Order of two Bloch levels at Γ in a rectangular lattice with plane group p2gg

A particle in the infinite continuum has H = −∇² + V, with

V = 1.5 C₁ + 1.5 C₂
C₁ = cos x cos y
C₂ = sin x sin 2y

The coordinates are the phases bᵢ·r of the cell's reciprocal basis, so ∇² = ∂x² + 0.75∂y², with energies in units of ħ²b₁²/2m. Reciprocal vectors G = (h, j) have integer entries, and |G|² = h² + 0.75j².

At Bloch vector k = (0, 0), sector A is odd under (x, y) → (−x + π, y + π) and (−x, −y). Sector B is even under (−x, −y), and odd under (−x + π, y + π). Bound their lowest levels, E_A and E_B, and Δ = E_B − E_A.

Bounds are rounded outwards (lower ones down, upper ones up). Percentages, and bounds on Δ for this V, come from the printed numbers.

Term by term V ≥ −(1.5×1 + 1.5×1) = −3, and subdividing the cell proves V ≥ v = −1.88.

Sector A has symmetrized waves of kinetic energy 0.75, 1.75, 4, …, of which nine are needed.

function | kinetic energy t | mean square
f₁ = sin y | 0.75 | 1/2
f₂ = sin x cos y | 1.75 | 1/4
f₃ = sin 2x | 4 | 1/2
f₄ = cos x sin 2y | 4 | 1/4
f₅ = cos 2x sin y | 4.75 | 1/4
f₆ = sin 3y | 6.75 | 1/2
f₇ = sin 2x cos 2y | 7 | 1/4
f₈ = sin x cos 3y | 7.75 | 1/4
f₉ = cos 2x sin 3y | 10.75 | 1/4

C₁f₁ = (1/2) f₄
C₂f₁ = (1/2) f₂ − (1/2) f₈
Vf₁ = 0.75 f₂ + 0.75 f₄ − 0.75 f₈
C₁f₂ = (1/4) f₃ + (1/4) f₇
C₂f₂ = (1/4) f₁ − (1/4) f₅ + (1/4) f₆ − (1/4) f₉
Vf₂ = 0.375 f₁ + 0.375 f₃ − 0.375 f₅ + 0.375 f₆ + 0.375 f₇ − 0.375 f₉

So f₁ has energy θ = 0.75, and squared couplings (after normalization) w₂ = 0.75²/2 = 0.28125, w₄ = 0.75²/2 = 0.28125 and w₈ = 0.75²/2 = 0.28125. Orthogonal to f₁ and f₂, H ≥ t + v ≥ 4 − 1.88 = 2.12. So E = 0.29 is a lower bound if the Schur complement of H − E on f₁ and f₂ is nonnegative. Each other function lowers that by at most the product of its couplings over t + v − E, which leaves 1/2 × [[a, b], [b, c]], with
a = 0.46 − 0.28125/1.83 − 0.28125/5.58 ≥ 0.255
c = 0.73 − 0.140625/1.83 − 0.0703125/2.58 − 0.140625/4.58 − 0.0703125/4.83 − 0.0703125/8.58 ≥ 0.572
b = 0.375
As a > 0 and ac ≥ b², E_A ≥ 0.29. From above, f₁ + u f₂ has energy (0.75 + 0.75 u + 0.875 u²)/(1 + 0.5 u²), and u = −0.61 gives E_A ≤ 0.53.

Sector B starts at t = 0.75, 1, 1.75, …, of which seven are needed.

function | t | mean square
g₁ = cos y | 0.75 | 1/2
g₂ = cos x | 1 | 1/2
g₃ = sin x sin y | 1.75 | 1/4
g₄ = cos x cos 2y | 4 | 1/4
g₅ = cos 2x cos y | 4.75 | 1/4
g₆ = sin 2x sin 2y | 7 | 1/4
g₇ = sin x sin 3y | 7.75 | 1/4

C₁g₁ = (1/2) g₂ + (1/2) g₄
C₂g₁ = (1/2) g₃ + (1/2) g₇
Vg₁ = 0.75 g₂ + 0.75 g₃ + 0.75 g₄ + 0.75 g₇
C₁g₂ = (1/2) g₁ + (1/2) g₅
C₂g₂ = (1/2) g₆
Vg₂ = 0.75 g₁ + 0.75 g₅ + 0.75 g₆

Here θ = 0.75, and w₂ = 0.75² = 0.5625, w₃ = 0.75²/2 = 0.28125, w₄ = 0.75²/2 = 0.28125 and w₇ = 0.75²/2 = 0.28125. Keeping g₁ and g₂, with E = −0.53 below 1.75 − 1.88:
a = 1.28 − 0.28125/0.4 − 0.28125/2.65 − 0.28125/6.4 ≥ 0.426
c = 1.53 − 0.28125/3.4 − 0.28125/5.65 ≥ 1.397
b = 0.75
As a > 0 and ac ≥ b², E_B ≥ −0.53. From above, g₁ + u g₂ has energy (0.75 + 1.5 u + u²)/(1 + u²), and u = −0.85 gives E_B ≤ 0.12.

So far −1.06 ≤ Δ ≤ −0.17, which already puts B lower. Now let P project on a sector's n functions of least kinetic energy, listed above or not. Ritz's upper bound ignores the rest. Schur's lower bound keeps the couplings to them, but lowers V to −1.88 among them. Aronszajn's lowers W = V + 1.88 ≥ 0 to WP(PWP)⁻¹PW, and also bounds the second level, which Temple's inequality needs.

sector | n | Ritz (upper) | Schur | Aronszajn | Temple | (upper − best lower)/splitting | time
A | 1 | 0.75 | −0.42 | −0.27 | −20.45 | 219% | 3 ms
A | 4 | 0.432 | 0.360 | 0.366 | 0.141 | 14% | 3 ms
A | 9 | 0.3817 | 0.3794 | 0.3795 | 0.3651 | 0.47% | 4 ms
A | 20 | 0.379789 | 0.379755 | 0.379756 | 0.379285 | 0.0071% | 4 ms
A | 44 | 0.37975835 | 0.37975834 | 0.37975834 | 0.37975833 | 2.1×10⁻⁶% | 7 ms
B | 1 | 0.75 | −1.24 | −0.92 | no bound | 358% | 3 ms
B | 3 | 0.02 | −0.14 | −0.12 | −0.50 | 30% | 3 ms
B | 7 | −0.063 | −0.094 | −0.092 | −0.206 | 6.2% | 4 ms
B | 16 | −0.08642 | −0.08654 | −0.08654 | −0.08791 | 0.026% | 3 ms
B | 36 | −0.08652655 | −0.08652657 | −0.08652657 | −0.08652690 | 4.3×10⁻⁶% | 6 ms

Hence −0.46628492 ≤ Δ ≤ −0.46628489, and B is lower. Among all the levels at this k (uncertified), E_A is band 3 and E_B is band 2.

First-order perturbation theory gives Δ = 0, missing the splitting. Second order gives 0.75 − 0.28125/1 − 0.28125/3.25 − 0.28125/7 ≈ 0.342 for A, which is provably too low, by about 8.1% of |Δ|. For B it gives 0.75 − 0.5625/0.25 − 0.28125/1 − 0.28125/3.25 − 0.28125/7 ≈ −1.908, which is provably too low, by about 391% of |Δ|.

With λV in place of V, the two unrounded second-order sums predict Δ ≈ −2.25 λ².

λ | predicted | certified Δ
−1 | −2.25 | [−0.467, −0.466]
0.25 | −0.141 | [−0.0950, −0.0949]
0.5 | −0.563 | [−0.236, −0.235]
1 | −2.25 | [−0.467, −0.466]
2 | −9.00 | [−0.727, −0.726]
4 | −36.0 | [−0.875, −0.874]